Freezing one spin at a time: a lower bound for an open chain of 6 sites in the Hubbard model

The six sites have one orbital each, and the five bonds are 1–2–3–4–5–6. The Hamiltonian is H = −t Σ hᵢⱼ + U Σ nᵢ↑nᵢ↓, where hᵢⱼ = Σσ (c†ᵢσ cⱼσ + h.c.) hops along a bond. Here t = 1 and U = 3, so energies are in units of t.

We bound E₀, the lowest energy of this finite lattice model with four electrons, from below using only 6×6 matrices.

Bounds are rounded outwards (lower ones down, upper ones up), unless marked “about”. Gaps and percentages come from the printed numbers.

The one-electron levels are ±1.802, ±1.247 and ±0.445, so four free electrons close a shell below a gap of 0.802. Minimizing the one-body part and the interaction separately gives about −6.10. From above, the best determinant found, which breaks spin symmetry with |n↑ − n↓| up to 0.50, gives −4.140 and a numerical eigenvector of spin 0 over 225 determinants gives E₀ ≤ −4.676, a correlation energy of 0.536.

Every multiplet has a state with two electrons of each spin. Write H = H↑ + H↓, where H↑ has the up spins' one-body terms and half of the interaction. The down electrons don't move in H↑ (a Falicov–Kimball model), so its minimum is found by freezing them on two sites, raising those by 1.5, and filling the lowest two levels. H↓ has the same minimum. There are 15 patterns, in 9 symmetry classes, and all were bounded in interval arithmetic in <0.01 s. A bond is cut if just one of its ends holds a frozen electron.

frozen on | equivalent patterns | bonds cut | moving electrons there | energy ≥
{1, 6} | 1 | 2 | 0.15 | −2.6431
{1, 4} | 2 | 3 | 0.19 | −2.5618
{1, 2} | 2 | 1 | 0.14 | −2.5012
{3, 4} | 1 | 2 | 0.20 | −2.4596
{1, 3} | 2 | 3 | 0.30 | −2.4316
{1, 5} | 2 | 3 | 0.31 | −2.3491
{2, 4} | 2 | 4 | 0.36 | −2.2454
{2, 3} | 2 | 2 | 0.37 | −2.1824
{2, 5} | 1 | 4 | 0.42 | −2.0927

With {1, 6} frozen, the filled levels are −1.713 and −0.930, and the next is 0.141. Before rounding, the filled levels add up to the table's first energy, so E₀ ≥ 2×(−2.6431) = −5.2862. That closes 57% of the distance from −6.10 to the upper bound and leaves 114% of the correlation energy.

Nothing yet makes the frozen and the moving electrons share one density, as the two spins do at Sᶻ = 0 in any multiplet. Adding Σ wᵢ(nᵢ↑ − nᵢ↓) to H↑ and subtracting it from H↓ leaves H unchanged, and keeps the halves mirror images. A moving electron now pays wᵢ and a frozen one −wᵢ. The table gives mean densities per spin and site for the pattern above, each rounded on its own, and tuned values of w, with w₁ = 0.

equivalent sites | frozen | moving | trial state | w
1, 6 | 1 | 0.07 | 0.30 | 0
2, 5 | 0 | 0.51 | 0.37 | 0.32
3, 4 | 0 | 0.41 | 0.33 | 0.18

lowest patterns now | bonds cut | filled levels' sum ≥ | Σw over the pattern | energy ≥
{1, 2} | 1 | −2.1432 | 0.32 | −2.4632
{3, 4} | 2 | −2.1010 | 0.36 | −2.4610
{2, 5} | 4 | −1.8137 | 0.64 | −2.4537
{2, 4} | 4 | −1.9111 | 0.5 | −2.4111
{2, 3} | 2 | −1.8856 | 0.5 | −2.3856
{1, 4} | 3 | −2.1557 | 0.18 | −2.3357

So E₀ ≥ 2×(−2.4632) = −4.9264, and the gap shrinks by 59%, to 47% of the correlation energy. For other U and electron numbers N the same steps give:

U | N | a lowest pattern at w = 0 | bonds cut | E₀ ≥ | with tuned w | E₀ ≤ (determinant)
−4 | 4 | {2, 5} | 4 | −11.061 | −10.814 | −9.990
0.5 | 4 | {1, 6} | 2 | −5.891 | −5.774 | −5.743
2 | 4 | {1, 6} | 2 | −5.465 | −5.134 | −4.703
4 | 4 | {1, 6} | 2 | −5.159 | −4.810 | −3.739
8 | 4 | {1, 6} | 2 | −4.887 | −4.605 | −3.071
16 | 4 | {1, 6} | 2 | −4.701 | −4.470 | −3.048
3 | 2 | {1} | 1 | −3.528 | −3.295 | −3.126
3 | 6 | {1, 3, 5} | 5 | −4.059 | −4.059 | −3.031
3 | 8 | {2, 3, 4, 5} | 2 | 0.713 | 1.073 | 1.860
3 | 10 | {1, 2, 3, 4, 5} | 1 | 8.472 | 8.705 | 8.874